Lower bounds from smaller clusters, for α p p̄ K⁻ μ⁻

Five point charges move in continuous three-dimensional space, with H = Σ pᵢ²/2mᵢ + Σᵢ<ⱼ qᵢqⱼ/rᵢⱼ and ħ = 1. Particles 1 to 5 are α, p, p̄, K⁻, μ⁻, with charges +2, +1, −1, −1, −1 and masses 35.28, 8.88, 8.88, 4.672, 1 in muon masses, so that energies are in muonic hartree. Only Coulomb forces act, and nothing decays. E is the bottom of the spectrum, at zero total momentum. Labels such as 13 name groups of particles. Bound E by splitting H.

Bounds are rounded outwards (lower ones down, upper ones up), with each ν in the sums over pairs rounded down. Gaps, and percentages of them, come from the printed numbers.

If H is split into pieces, E is at least the sum of their ground energies. An attraction −g/r with kinetic energy νk²/2, where the momentum k is conjugate to the separation, has the ground energy −g²/(2ν). An isolated pair has ν = 1/mᵢ + 1/mⱼ:
attracting pairs | g | ν | energy alone
13 | 2 | 1/35.28 + 1/8.88 | −14.19
14 | 2 | 1/35.28 + 1/4.672 | −8.251
15 | 2 | 1/35.28 + 1 | −1.945
23 | 1 | 1/8.88 + 1/8.88 | −2.22
24 | 1 | 1/8.88 + 1/4.672 | −1.531
25 | 1 | 1/8.88 + 1 | −0.4494

Drop the repulsions (12, 34, 35, 45) and divide each particle's kinetic energy equally among its attractions. Rounded down, the pairs get ν₁₃ = 0.06575; ν₁₄ = 0.1164; ν₁₅ = 0.5094; ν₂₃ = 0.09384; ν₂₄ = 0.1445; ν₂₅ = 0.5375, so E ≥ −½[4/0.06575 + 4/0.1164 + 4/0.5094 + 1/0.09384 + 1/0.1445 + 1/0.5375] ≥ −61.246. Better, particle 1 gives all to 13; 2 gives 0.73 to 23 and 0.27 to 24; 3 gives all to 13; 4 gives 0.76 to 14 and 0.24 to 24; 5 gives 0.67 to 15 and 0.33 to 25. Then ν₁₃ = 0.1409; ν₁₄ = 0.1626; ν₁₅ = 0.67; ν₂₃ = 0.08220; ν₂₄ = 0.08177; ν₂₅ = 0.33, and E ≥ −½[4/0.1409 + 4/0.1626 + 4/0.67 + 1/0.08220 + 1/0.08177 + 1/0.33] ≥ −43.193.

At zero total momentum p₁ can be eliminated, and any combination Σcₙpₙ with cⱼ − cᵢ = 1 (and c₁ = 0) is conjugate to the separation of i and j. A semidefinite program picks
k₁₃ = 0.317p₂ + p₃ + 0.153p₄ + 0.198p₅, ν₁₃ = 0.1343
k₁₄ = 0.214p₂ + 0.063p₃ + p₄ + 0.114p₅, ν₁₄ = 0.209
k₁₅ = 0.025p₂ + 0.007p₃ + 0.01p₄ + p₅, ν₁₅ = 0.705
k₂₃ = −0.786p₂ + 0.214p₃ − 0.115p₄ − 0.154p₅, ν₂₃ = 0.1199
k₂₄ = −0.547p₂ − 0.039p₃ + 0.453p₄ − 0.098p₅, ν₂₄ = 0.1378
k₂₅ = −0.074p₂ − 0.004p₃ − 0.008p₄ + 0.926p₅, ν₂₅ = 0.361
To three decimals, Σνk² is 0.141p₂² + 0.141p₃² + 0.242p₄² + 1.027p₅² + 0.057p₂·p₃ + 0.057p₂·p₄ + 0.057p₂·p₅ + 0.057p₃·p₄ + 0.057p₃·p₅ + 0.057p₄·p₅, and twice the kinetic energy is 0.141p₂² + 0.141p₃² + 0.242p₄² + 1.028p₅² + 0.057p₂·p₃ + 0.057p₂·p₄ + 0.057p₂·p₅ + 0.057p₃·p₄ + 0.057p₃·p₅ + 0.057p₄·p₅. Unrounded, the latter minus the former is positive semidefinite. So E ≥ −½[4/0.1343 + 4/0.209 + 4/0.705 + 1/0.1199 + 1/0.1378 + 1/0.361] ≥ −36.482.

A triple can also keep part of a repulsion. Each takes a positive part of the kinetic form, which fixes its three ν (rounded here, with their shares of the isolated values; the rest of each is spent in triples that lack that pair). Its energy is at least inf (hφ)/φ for its Hamiltonian h and any φ > 0 (Barta). Here log φ is a polynomial of 255 terms in compactified distances, and Bernstein expansions verify the infimum. With optimized shares:
134: potential −0.94/r₁₃ − 1.12/r₁₄ + 1/r₃₄, with ν₁₃ = 0.06351 (45%), ν₁₄ = 0.09793 (40%), ν₃₄ = 0.10510 (32%). Its pair 13 alone would have −6.956, and the triple is above −7.3003.
135: potential −0.4/r₁₃ − 1.1/r₁₅ + 1/r₃₅, with ν₁₃ = 0.02908 (21%), ν₁₅ = 0.21767 (21%), ν₃₅ = 0.18319 (16%). Its pair 15 alone would have −2.779, and the triple is above −2.8115.
145: potential −0.3/r₁₄ − 0.72/r₁₅ + 0.63/r₄₅, with ν₁₄ = 0.04772 (20%), ν₁₅ = 0.26888 (26%), ν₄₅ = 0.22824 (19%). Its pair 15 alone would have −0.9640, and the triple is above −0.9716.
245: potential −0.18/r₂₄ − 0.58/r₂₅ + 0.37/r₄₅, with ν₂₄ = 0.05155 (16%), ν₂₅ = 0.39951 (36%), ν₄₅ = 0.19442 (16%). Its pair 25 alone would have −0.4210, and the triple is above −0.4269.
123: potential −0.66/r₁₃ − 1/r₂₃ + 1.02/r₁₂, with ν₁₃ = 0.04835 (34%), ν₂₃ = 0.11099 (49%), ν₁₂ = 0.02072 (15%). Its pair 13 alone would have −4.505, and the triple is above −4.5426.
124: potential −0.58/r₁₄ − 0.82/r₂₄ + 0.86/r₁₂, with ν₁₄ = 0.09620 (40%), ν₂₄ = 0.19229 (59%), ν₁₂ = 0.02262 (16%). Its pair 14 alone would have −1.748, and the triple is above −1.7651.
125: potential −0.18/r₁₅ − 0.42/r₂₅ + 0.12/r₁₂, with ν₁₅ = 0.3147 (31%), ν₂₅ = 0.3615 (32%), ν₁₂ = 0.0016 (1.1%). Its pair 25 alone would have −0.2440, and the triple is above −0.2927.
No attraction goes to 234 or 235. So E ≥ −7.3003 − 2.8115 − 0.9716 − 0.4269 − 4.5426 − 1.7651 − 0.2927 ≥ −18.111.

From above, 300 correlated Gaussians give E ≤ −17.363, in ball arithmetic. Relative to that energy:
pieces | E ≥ | gap | seconds
pairs, equal shares | −61.246 | 253% | –
pairs, tuned shares | −43.193 | 149% | –
pairs, mixed momenta | −36.482 | 110% | 0.06
triples | −18.111 | 4.3% | 160
Thus −18.111 ≤ E ≤ −17.363, from the row for triples. Triples close 96% of the gap that pairs leave.

The rest is uncertified. The triples' own trial energies add up to −17.959, so up to about 20% of their gap comes from bounding them, and the rest from the splitting. With the repulsions dropped, the best triples would give about −35.6. In the Gaussian state the repulsion is 0.0342 (12), 4.51 (34), 0.0171 (35) and 0.0171 (45), or 24% of the pairs' gap of 19.119. Each triple's mean in that state exceeds its bound. The last column is the loss, relative to |E|, of the best splitting without that triple and its copies.
triple | mean | excess, over all copies | loss without it
134 | −7.0794 | 0.2209 | 29%
135 | −2.6783 | 0.1332 | 5.9%
145 | −0.8412 | 0.1304 | 2.2%
245 | −0.3501 | 0.0768 | 1.1%
123 | −4.4807 | 0.0619 | 18%
124 | −1.7025 | 0.0626 | 11%
125 | −0.2318 | 0.0609 | under 0.5%

The relaxations' optimal ⟨1/r⟩, beside the Gaussian state's:
pairs | coupling | pairs' optimum | triples' optimum | Gaussians
12 | +2 | dropped | 0.80 | 0.0171
13 | −2 | 14.9 | 13 | 13.6
14 | −2 | 9.57 | 5.1 | 5.61
15 | −2 | 2.84 | 0.88 | 0.0171
23 | −1 | 8.34 | 1.1 | 0.0171
24 | −1 | 7.26 | 1.5 | 0.0171
25 | −1 | 2.77 | 1.2 | 0.899
34 | +1 | dropped | 3.6 | 4.51
35 | +1 | dropped | 0.68 | 0.0171
45 | +1 | dropped | 0.37 | 0.0171